A moment hierarchy for spins 1/2 on a polyhedron of 32 triangles and 2 quadrilaterals

All 20 sites have spin s = 1/2. H = Σ J Sᵢ·Sⱼ over 52 bonds:
J = 1 on the path 1–2–…–20, 1–4, 1–6, 1–7, 2–7, 2–14, 2–15, 3–15, 3–19, 4–6, 4–19, 5–9, 5–18, 5–19, 6–8, 6–9, 7–13, 7–14, 8–11, 8–13, 9–11, 9–18, 10–17, 10–18, 11–13, 12–16, 12–17, 13–16, 14–16, 15–19, 15–20, 16–20, 17–20, 18–20
It has 1,048,576 states and 8 site symmetries. Enclose its ground-state energy E₀.

Bounds are rounded outwards (lower ones down, upper ones up). Gaps and percentages come from the printed bounds.

Luttinger–Tisza. As a matrix, J + diag(μ) ⪰ 0 for μ = 2.66 on {1,3,10,12}, 2.43 on {2,4,11,17}, 2.87 on {5,8,14,20} and 2.27 on {6,7,9,13,15,16,18,19}. Then H + ½Σ μSᵢ² is a sum of squares, and E₀ ≥ −½Σ μ s(s+1) = −½(4×2.66×0.75 + 4×2.43×0.75 + 4×2.87×0.75 + 8×2.27×0.75) ≥ −18.750. With s² instead, unentangled states have ⟨H⟩ ≥ −6.250.

Or split H into solvable pieces and their symmetry images, and add up the minima. S(A) sums the spins on the sites A:
  0.5 S(1,3)·S(2,4) ≥ −0.5×1×(1 + 1) = −1; likewise S(10,12)·S(11,17)
  0.25 S(1,2,7)² ≥ 0.25×(1/2)×(3/2) = 0.1875 [8 images]
  0.25 S(1,6,7)² ≥ 0.25×(1/2)×(3/2) = 0.1875; likewise S(3,15,19)², S(9,10,18)² and S(12,13,16)²
  0.25 S(2,7,14)² ≥ 0.25×(1/2)×(3/2) = 0.1875 [8 images]
  0.25 S(5,6,9)² ≥ 0.25×(1/2)×(3/2) = 0.1875 [8 images]
  0.25 S(5,9,18)² ≥ 0.25×(1/2)×(3/2) = 0.1875; likewise S(6,7,8)², S(13,14,16)² and S(15,19,20)²
Pairs in several pieces get their full J: 2×0.5 = 1 on 1–2, 1–6, 2–7, 2–14, 5–6, 5–9, 6–7, 6–9 (and pairs equivalent by symmetry). Subtract the squares' s(s+1) terms, 24×0.75 = 18. So E₀ ≥ −2×1 + 8×0.1875 + 4×0.1875 + 8×0.1875 + 8×0.1875 + 4×0.1875 − 18 = −14. Luttinger–Tisza's optimum would make 0.5 S(1,3)·S(2,4) ≈ −1.18, below its minimum.

From above, couple spins of sizes a and b to c (a ⊗ b → c), step by step. In a coupled state Sᵢ acts as gᵢS(A) (projection theorem), with g = 1 at first. Joining A to B adds the energy K times the product S(A)·S(B), where K = Σ J gᵢgⱼ over the bonds between them:
  Align S(1,3) to 1: g = 1/2.
  Align S(2,4) to 1: g = 1/2.
  Align S(5,8) to 1: g = 1/2.
  Align S(7,16) to 1: g = 1/2.
  Align S(9,19) to 1: g = 1/2.
  Align S(10,12) to 1: g = 1/2.
  Align S(11,17) to 1: g = 1/2.
  Align S(14,20) to 1: g = 1/2.
  S(7,16) with S₁₃, 1 ⊗ 1/2 → 1/2: product (0.75 − 2 − 0.75)/2 = −1, K = 2×1×(1/2) = 1, energy −1; g scales by (2 − 1)/0.75 = 4/3 and −1/3.
  S(9,19) with S₁₈, 1 ⊗ 1/2 → 1/2: product (0.75 − 2 − 0.75)/2 = −1, K = 2×1×(1/2) = 1, energy −1; g scales by (2 − 1)/0.75 = 4/3 and −1/3.
  S₆ with S(9,18,19), 1/2 ⊗ 1/2 → 1: product (2 − 0.75 − 0.75)/2 = 0.25, K = 1×(2/3) = 2/3, energy 1/6; g scales by 1/2 and 1/2.
  S(5,8) with S(6,9,18,19), 1 ⊗ 1 → 0: product (0 − 2 − 2)/2 = −2, K = 2×1×(1/2)×(1/2) + 3×1×(1/3)×(1/2) + 1×(−1/6)×(1/2) = 11/12, energy −11/6.
  S(10,12) with S(11,17), 1 ⊗ 1 → 0: product (0 − 2 − 2)/2 = −2, K = 4×1×(1/2)×(1/2) = 1, energy −2.
  S(14,20) with S₁₅, 1 ⊗ 1/2 → 1/2: product (0.75 − 2 − 0.75)/2 = −1, K = 2×1×(1/2) = 1, energy −1; g scales by (2 − 1)/0.75 = 4/3 and −1/3.
  S(1,3) with S(2,4), 1 ⊗ 1 → 0: product (0 − 2 − 2)/2 = −2, K = 4×1×(1/2)×(1/2) = 1, energy −2.
  S(7,13,16) with S(14,15,20), 1/2 ⊗ 1/2 → 0: product (0 − 0.75 − 0.75)/2 = −0.75, K = 3×1×(2/3)×(2/3) + 2×1×(−1/3)×(2/3) = 8/9, energy −2/3.
So E₀ ≤ −3×1 + 1/6 − 11/6 − 2×2 − 2/3 = −28/3, with S = 0.

Matrix-product states of spin 0 keeping 10, 30, 100 and 234 multiplets (3 s) certify E₀ ≤ −10.490, −10.589, −10.600 and −10.600. From below, minimize ⟨H⟩ over moments that obey ⟨O†O⟩ ≥ 0 for O in a growing span of operators, and two commutator conditions that any ground state meets. Quadratics are Sᵢ·Sⱼ, Sᵢ×Sⱼ and the symmetric traceless tensors SᵢᵃSⱼᵇ. Gaps are relative to the best trial energy, −10.600:
  the identity and the 20 spins, which is Luttinger–Tisza with the best μ (33 moments, <0.1 s): E₀ ≥ −18.713, gap 77%
  + quadratics on the 52 bonds (469 moments, 0.3 s): E₀ ≥ −11.525, gap 8.7%
  + quadratics on 132 pairs within distance 2 (1787 moments, 5 s): E₀ ≥ −11.380, gap 7.4%
  + quadratics on all 190 pairs (1955 moments, 9 s): E₀ ≥ −11.292, gap 6.5%
  + ⟨[H, Sᵢ·Sⱼ×Sₖ]⟩ = 0 (1955 moments, 6 s): E₀ ≥ −11.272, gap 6.3%
  + ⟨[O†, [H, O]]⟩ ≥ 0 (1955 moments, 32 s): E₀ ≥ −11.143, gap 5.1%
So −0.5572 ≤ E₀/20 ≤ −0.5300. Entanglement gains at least −6.25 + 10.6 = 4.35, and the enclosure's width, 0.543, is 12% of that.

The quadratics gain 7.421 in reaching −11.292. That bound falls to −11.367 (1% of the gain lost) without Sᵢ·Sⱼ, falls to −11.367 (1% of the gain lost) without Sᵢ×Sⱼ and falls to −11.312 (under 1% of the gain lost) without the tensors.

Uncertified mean ⟨Sᵢ·Sⱼ⟩ in the last relaxation (trial state in brackets), for 58 of the 190 pairs:
  distance 1: −0.373 (−0.395) on 8 pairs like 1–2, −0.192 (−0.159) on 8 pairs like 1–6, −0.059 (−0.044) on 8 pairs like 2–7, −0.237 (−0.162) on 4 pairs like 2–14, −0.277 (−0.362) on 8 pairs like 5–6, −0.194 (−0.121) on 8 pairs like 5–9, −0.220 (−0.264) on 4 pairs like 6–7
  distance 2: 0.181 (0.194) on 2 pairs like 1–3
  distance 3: 0.046 (0.042) on 4 pairs like 1–10
  distance 4: −0.009 (−0.026) on 4 pairs like 1–17
The pieces' gap of 32% arises as the trial state's unrounded correlations give 0.5 S(1,3)·S(2,4) ≈ −0.79 against −1, 0.25 S(1,2,7)² ≈ 0.26 against 0.1875, 0.25 S(1,6,7)² ≈ 0.27 against 0.1875, 0.25 S(2,7,14)² ≈ 0.28 against 0.1875, 0.25 S(5,6,9)² ≈ 0.29 against 0.1875 and 0.25 S(5,9,18)² ≈ 0.31 against 0.1875.

With ⟨H⟩ at most the trial energy, quadratics and commutators certify that in any ground state ⟨Sᵢ·Sⱼ⟩, averaged over the 8 pairs like 2–7, is in [−0.267, 0.11], which leaves its sign open. Likewise S(S+1) ≤ 3.4, so the total spin is at most 1.